CO¹³⁺ at a bond length of 0.8: a lower bound from the local energy, built term by term

An electron moves around two fixed nuclei on the z axis: A, of charge 8, at z = −0.4, and B, of charge 6, at z = 0.4. Its distances are a from A and b from B. E is the ground-state energy. In atomic units, without the constant Coulomb energy between A and B,
  H = −∇²/2 + V, with V = −8/a − 6/b.
A large variational calculation gives E ≈ −39.5650 (computed), and the continuum starts at 0. The task is to prove a lower bound without a basis set.

The configurations are |a − b| ≤ 0.8 ≤ a + b. Let c = (a² + b² − 0.64)/(2ab), the cosine of the angle between the directions to A and B. The lowest state is unique and has no nodes, so it is a function of a and b. With Δ = ∇²,
  |∇a|² = 1, |∇b|² = 1, ∇a·∇b = c, Δa = 2/a, Δb = 2/b.

The local energy of φ = exp(−S) is
  W = Hφ/φ = V + ΔS/2 − |∇S|²/2.
For any state ψ of this form, integration by parts gives ⟨ψ|H − W|ψ⟩ = ∫|∇ψ − ψ∇φ/φ|²/2 ≥ 0, so E ≥ inf W (Barta's inequality). Here S must be finite inside the region. It may have cusps, but no kink across a surface, which would add a delta function to W. W is concave in the coefficients of S, so optimizing them is a convex problem with one constraint for each configuration, and only a few constraints are active. Adding a multiple of f to S changes W at the rate Δf/2 − ∇S·∇f. It can raise the best bound by at most its coefficient times the sum of these rates, weighted by the active constraints' Lagrange multipliers. Limits are for ε → 0⁺. Where W diverges, the constraint is that its leading coefficient is not negative, and the rates are those of that coefficient. The rates use the printed coefficients. Multipliers and optimized values are only computed. The multipliers add up to 1, apart from those where W diverges, and negligible ones are left out. “Proved” means that W ≥ the bound, with its denominators cleared, was verified rigorously for all configurations by Bernstein subdivision. Proved bounds are rounded down, and the gaps and their percentages come from the bounds and E as printed.

Start with S = αa + βb, for which
  W = (α − 8)/a + (β − 6)/b − α²/2 − β²/2 − αβc.
With β = 6 and α = 8, E ≥ −98 is proved, which leaves a gap of 58 to the computed E.
At the optimum, the active constraints are:
  (1) a = 0.2, b = 1 (on the axis, on the side of A): W = −α²/2 − αβ − β²/2 + 5α + β − 46, multiplier 1
  (2) a = 0.8 + ε, b = ε (at B): εW → β − 6, multiplier 13
  (3) a = ε, b = 0.8 + ε (at A): εW → α − 8, multiplier 9
Constraint (1) lies on a = b − 0.8, where
  W = (β − 6)/b − (α + β)²/2 + 5(α − 8)/(5b − 4).

Each new term comes from a scan of simple ones, with constants sized from the variational wave function. Every candidate in turn is added, with all the coefficients roughly optimized, and one is picked by how much of the gap it closes, with a penalty for a long Δf. The other candidates shown are sampled afterwards, favouring those that gain, but leaving out any that beat it or nearly tie. Pairs of the candidates shown are tried too, though some may be skipped. A pair is kept only if it looks clearly better than those tried that include the term picked and have no tiny coefficient. The search also tries dropping a term that it added earlier, or changing any constant in it. These tries are reported only when they are adopted.

Round 1. About 35 candidates are tried for a term γf, including these:
  f = ln(1.3 − a + b), Δf = −2/(a(1.3 − a + b)) + 2/(b(1.3 − a + b)) + 2(c − 1)/(1.3 − a + b)².
  f = a/(a + b), Δf = 2/(a(a + b)) − 2(2 + c)/(a + b)² − 2a/(b(a + b)²) + 4a(1 + c)/(a + b)³.
  f = b²/(1 + b), Δf = 6/(1 + b) − 6b/(1 + b)² + 2b²/(1 + b)³.
  f = (a − b)², Δf = 12 − 4a/b − 4b/a − 4c.
  f = ln(1 + b), Δf = 2/(b(1 + b)) − 1/(1 + b)².
Two more from the sample are left out, because their weighted sums of rates are unreliable.
With all the coefficients optimized again:
  f | rates at (1), (2), (3) | weighted sum | best γ | bound
  ln(1.3 − a + b) | −1.9, 2, −0.48 | 20 | 5.4 | −41
  a/(a + b) | −5.4, −1.3, 1.3 | −11 | no gain (meaning under about 1% of what is left to gain)
  b²/(1 + b) | −9.6, 0, 0 | −9.6 | no gain
  (a − b)² | −6.4, −1.6, −1.6 | −42 | −1.8 | −43
  ln(1 + b) | −6.6, 1, 0 | 6.4 | no gain
Keep ln(1.3 − a + b), so that S = αa + βb + γ ln(1.3 − a + b).
With γ = 5.5, β = −2.37 and α = 10.7, E ≥ −40.76 is proved, which leaves a gap of 1.2.
At the optimum, the active constraints are:
  (1) a = 0.793, b = 0.134 (on the side of B): multiplier 0.59
  (2) a = 0.103, b = 0.827 (on the side of A): multiplier 0.41

Round 2. About 30 candidates are tried for a term δf, including these:
  f = ln(a² + b²), Δf = 12/(a² + b²) − 4a²/(a² + b²)² − 4b²/(a² + b²)² − 8abc/(a² + b²)².
  f = ab, Δf = 2a/b + 2b/a + 2c. It makes ε²W → −2δ² at a = 1/ε + 0.8, b = 1/ε, so δ = 0.
  f = ln(0.05 + a), Δf = 2/(a(0.05 + a)) − 1/(0.05 + a)².
  f = ln(0.3 + b), Δf = 2/(b(0.3 + b)) − 1/(0.3 + b)².
  f = ln(0.1 + (a − b)²), Δf = 4(a − b)/(a(0.1 + (a − b)²)) − 4(a − b)/(b(0.1 + (a − b)²)) + 4(1 − c)/(0.1 + (a − b)²) + 8(a − b)²(c − 1)/(0.1 + (a − b)²)².
  f = ln(0.5 + (a − b)²), Δf = 4(a − b)/(a(0.5 + (a − b)²)) − 4(a − b)/(b(0.5 + (a − b)²)) + 4(1 − c)/(0.5 + (a − b)²) + 8(a − b)²(c − 1)/(0.5 + (a − b)²)².
With all the coefficients optimized again:
  f | rates at (1), (2) | weighted sum | best δ | bound
  ln(a² + b²) | −2.1, −3.8 | −2.8 | −0.21 | −40.42
  ln(0.05 + a) | −2.0, −11 | −5.7 | −0.0035 | −40.73
  ln(0.3 + b) | 0.075, −1.9 | −0.73 | no gain
  ln(0.1 + (a − b)²) | −7.8, −9.2 | −8.4 | −0.17 | −39.99
  ln(0.5 + (a − b)²) | −3.0, −4.7 | −3.7 | −0.70 | −40.08
Keep ln(0.1 + (a − b)²), so that S = αa + βb + γ ln(1.3 − a + b) + δ ln(0.1 + (a − b)²).
With δ = −0.17, γ = 4.1, β = −1.42 and α = 9.64, E ≥ −40 is proved, which leaves a gap of 0.44.
At the optimum, the active constraints are:
  (1) a = 0.115, b = 0.816 (on the side of A): multiplier 0.86
  (2) a = 0.4, b = 0.54 (on the side of A): multiplier 0.12
  (3) a = 0.82, b = 0.12 (on the side of B): multiplier 0.02

Round 3. About 30 candidates are tried for a term ηf, including these:
  f = b²/(2 + b), Δf = 6/(2 + b) − 6b/(2 + b)² + 2b²/(2 + b)³.
  f = ln(0.3 + a + b), Δf = 2/(a(0.3 + a + b)) + 2/(b(0.3 + a + b)) − 2(1 + c)/(0.3 + a + b)².
  f = b²/(1 + b).
  f = ln(a + b), Δf = 2/(a(a + b)) + 2/(b(a + b)) − 2(1 + c)/(a + b)².
With all the coefficients optimized again:
  f | rates at (1), (2), (3) | weighted sum | best η | bound
  b²/(2 + b) | −0.15, 1.7, 0.63 | 0.088 | 0.59 | −39.96
  ln(0.3 + a + b) | −0.81, −0.60, −1.3 | −0.79 | −0.30 | −39.77
  b²/(1 + b) | −0.30, 2.6, 1.1 | 0.076 | 0.36 | −39.97
  ln(a + b) | −1.4, −0.94, −2.1 | −1.4 | −0.17 | −39.78
Keep ln(0.3 + a + b), so that S = αa + βb + γ ln(1.3 − a + b) + δ ln(0.1 + (a − b)²) + η ln(0.3 + a + b).
With η = −0.3, δ = −0.17, γ = 4.1, β = −1.157 and α = 9.88, E ≥ −39.78 is proved, which leaves a gap of 0.22.
At the optimum, the active constraints are:
  (1) a = 0.168, b = 0.869 (on the side of A): multiplier 0.64
  (2) a = 0.05, b = 0.75 (between A and B, on the side of A): multiplier 0.18
  (3) a = 0.45, b = 0.59 (on the side of A): multiplier 0.15
  (4) a = 0.87, b = 0.17 (on the side of B): multiplier 0.03
Constraint (2) lies on a = 0.4 + 0.5ℓ, b = 0.4 − 0.5ℓ for some ℓ, where
  W = 4δ/(0.1 + ℓ²) + 20δℓ/((0.1 + ℓ²)(4 + 5ℓ)) − 20δℓ/((0.1 + ℓ²)(4 − 5ℓ)) − 8δℓ²/(0.1 + ℓ²)² − 100γ/((13 − 10ℓ)(4 + 5ℓ)) + 100γ/((13 − 10ℓ)(4 − 5ℓ)) − 200γ/(13 − 10ℓ)² + 10(11α + 10η − 88)/(11(4 + 5ℓ)) + 10(11β + 10η − 66)/(11(4 − 5ℓ)) − (α − β + 4δℓ/(0.1 + ℓ²) − 20γ/(13 − 10ℓ))²/2.

Round 4. About 20 candidates are tried for a term ζf, including these:
  f = ab/(0.2 + ab), Δf = −(16 − 75a² − 80ab − 75b² + 125a³b + 125ab³)/(5ab(1 + 5ab)³).
  f = b/(0.5 + a), Δf = 2/(b(0.5 + a)) − 2b/(a(0.5 + a)²) − 2c/(0.5 + a)² + 2b/(0.5 + a)³.
  f = (a − b)³, Δf = −6a²/b + 30a + 6b²/a − 30b − 12ac + 12bc.
  f = ab/(0.5 + ab), Δf = −2(16 − 75a² − 32ab − 75b² + 50a³b + 50ab³)/(25ab(1 + 2ab)³).
  f = ln(0.05 + a).
With all the coefficients optimized again:
  f | rates at (1), (2), (3), (4) | weighted sum | best ζ | bound
  ab/(0.2 + ab) | −7.7, 23, −2.9, −6.5 | −1.4 | −0.0081 | −39.763
  b/(0.5 + a) | 1.5, −6.1, 6.0, −0.67 | 0.74 | 0.011 | −39.764
  (a − b)³ | −0.87, −3.7, −1.4, −2.3 | −1.5 | −0.085 | −39.659
  ab/(0.5 + ab) | −4.0, 13, −2.4, −3.2 | −0.68 | −0.042 | −39.757
  ln(0.05 + a) | −20.6, 72.6, −11.6, −5.11 | −2.0 | no gain
Keep (a − b)³, so that S = αa + βb + γ ln(1.3 − a + b) + δ ln(0.1 + (a − b)²) + η ln(0.3 + a + b) + ζ(a − b)³.
With ζ = −0.085, η = −0.3, δ = −0.133, γ = 4.61, β = −1.6366 and α = 10.344, E ≥ −39.662 is proved, which leaves a gap of 0.097.
The search went further, but those steps are left out, as each gained little or was not proved.

In all, S = 10.344a − 1.6366b + 4.61 ln(1.3 − a + b) − 0.133 ln(0.1 + (a − b)²) − 0.3 ln(0.3 + a + b) − 0.085(a − b)³
gives E ≥ −39.662. The gap is 0.17% of the first one, and 0.25% of the binding energy. Optimized, all the terms give −39.659, and leaving out one that was added earlier would give:
  without ln(1.3 − a + b): −51.3
  without ln(0.1 + (a − b)²): −40.51
  without ln(0.3 + a + b): −39.88